Band bottom of a hexagonal array of quantum dots with space group P3̄m1

A particle in the infinite continuum has H = −∇²/(4π²) + V. The cell is spanned by two unit vectors 120° apart and a perpendicular one of length 1.6. With centres in fractional coordinates, V = −0.2 in balls of radius 0.28 centred at (1/3, 2/3, 1/3) and (2/3, 1/3, 2/3); and V = 0 elsewhere. Bound its least energy E₀.

Bounds are rounded outwards (lower ones down, upper ones up), and each term in a sum's upper bound is rounded up. Percentage widths come from the printed numbers.

The balls fill f = 2×(4π/3)×0.28³/(1.6×√3/2) ≈ 0.1327217 of the cell. So ⟨V⟩ ≈ −0.0265443, its variance is σ² ≈ 0.004604, and −0.2 ≤ E₀ ≤ −0.02654. Wave vectors are listed in the reciprocal basis, so exp(2πi G·r) is periodic for integers G = (h, j, l), and |G|² = (4/3)[h² + hj + j² + (75/256)l²]. The ground state is periodic, and every wave but the constant has kinetic energy t = |G|² ≥ 0.390625. Temple's bound is ⟨V⟩ − σ²/(0.390625 − 0.2 − ⟨V⟩) ≥ −0.0478. Capping all those t at 0.390625 lowers H to 0.390625 + V minus 0.390625 times the projector on the constant. So E is a lower bound if 0.390625 + V − E is positive, with harmonic mean at least 0.390625. At E = −0.04417 that mean is 1/(0.1327217/0.234795 + 0.8672783/0.434795) ≈ 0.390633.

The Fourier coefficients are V(G) = V f F S, where F = 3(sin x − x cos x)/x³ at x = 2π|G| × radius, and S is the mean of exp(−2πi G·r) over the centres. Let w sum |V(G)|² over a set of equivalent G, so that by Parseval the w total σ². Off the constant, H ≥ t − 0.2, so by the Schur complement any E below 0.190625 with Σ w/(t − 0.2 − E) ≤ ⟨V⟩ − E is a lower bound. Try E = −0.02995, with F and w calculated from unrounded values:

G | count | t | x | F | S | w | w/(t − 0.17005) ≤
(0, 0, 1) | 2 | 25/64 | 1.10 | 0.884 | −0.5 | 0.0002754 | 0.001249
(1, 0, 0) | 6 | 4/3 | 2.03 | 0.644 | −0.5 | 0.0004379 | 0.000377
(0, 0, 2) | 2 | 1.5625 | 2.20 | 0.593 | −0.5 | 0.0001238 | 0.000089
(1, 0, 1) | 6 | 331/192 | 2.31 | 0.559 | −0.5 | 0.0003298 | 0.000213
(0, 1, 1) | 6 | 331/192 | 2.31 | 0.559 | 1 | 0.0013193 | 0.000850
(1, 0, 2) | 6 | 139/48 | 2.99 | 0.348 | 1 | 0.0005106 | 0.000188
(0, 1, 2) | 6 | 139/48 | 2.99 | 0.348 | −0.5 | 0.000128 | 0.000047
(0, 0, 3) | 2 | 225/64 | 3.30 | 0.259 | 1 | 9.47×10⁻⁵ | 0.000029

The remaining 0.001385, or 30% of σ², has t ≥ 4 and adds at most 0.000362. The total, 0.003404, is under ⟨V⟩ − E ≥ 0.003405, so E₀ ≥ −0.02995, which beats −0.04417.

In real space, cut out a ball of radius 0.392 around each dot, with a free (Neumann) wall, which can only lower the energy. These don't overlap, and H ≥ 0 between them. At E = −0.07495 the radial solution sin(qr)/r has q ≈ 2.2219, no node, and u′/u ≈ −0.4731 at r = 0.28. The outer solution, with decay rate 1.7201 and no slope at the wall, has the lower value −0.4734 there. Joined, they make a positive u with Hu ≥ Eu, so E₀ ≥ −0.07495, which is no better than −0.02995.

Now keep all waves below t = Λ, and write [g] for a function's matrix in them. Schur's bound subtracts ([V²] − [V]²)/(Λ − 0.2 − E) from [V]. Capping the kinetic energy at Λ replaces [V] by [1/(Λ + V − E)]⁻¹ − Λ + E, since a positive g is at least [1/g]⁻¹. Either way, E is a lower bound if t plus that matrix has no eigenvalue below E.

waves | Λ | Ritz (upper) | Schur | capped | width/(⟨V⟩ − E₀) | time
1 | 0.391 | −0.026 | −0.047 | −0.045 | 730% | 3 ms
23 | 2.90 | −0.02871 | −0.02962 | −0.02959 | 34% | 5 ms
43 | 4.39 | −0.02906 | −0.02940 | −0.02939 | 13% | 9 ms
135 | 8.85 | −0.02909 | −0.02924 | −0.02924 | 5.8% | 31 ms
391 | 52/3 | −0.029140 | −0.029185 | −0.029184 | 1.7% | 0.3 s
989 | 31.1 | −0.029147 | −0.029167 | −0.029166 | 0.73% | 2.6 s

So −0.029166 ≤ E₀ ≤ −0.029147. The table's percentages take ⟨V⟩ − E₀ as 0.0026027. From 135 waves on, the width falls about as Λ^−1.6. The Ritz state has kinetic energy 0.0028, and 16% of its weight in the balls, which fill 13%.

Second-order perturbation theory has Σw/t ≈ 0.000705 + 0.000328 + 0.000079 + 0.000191 + 0.000765 + 0.000176 + 0.000044 + 0.000027, plus at most 0.000347. Its energy, in [−0.02921, −0.02885], isn't placed on either side of E₀ by these bounds.

At other strengths:

V scaled by | ⟨V⟩ | capped, one wave | E₀ from 391 waves
−1 | 0.02654 | 0.01811 | [0.024250, 0.024285]
0.25 | −0.00664 | −0.00745 | [−0.006793, −0.006790]
1 | −0.02654 | −0.04417 | [−0.029184, −0.029140]
4 | −0.10618 | −0.49344 | [−0.15800, −0.15704]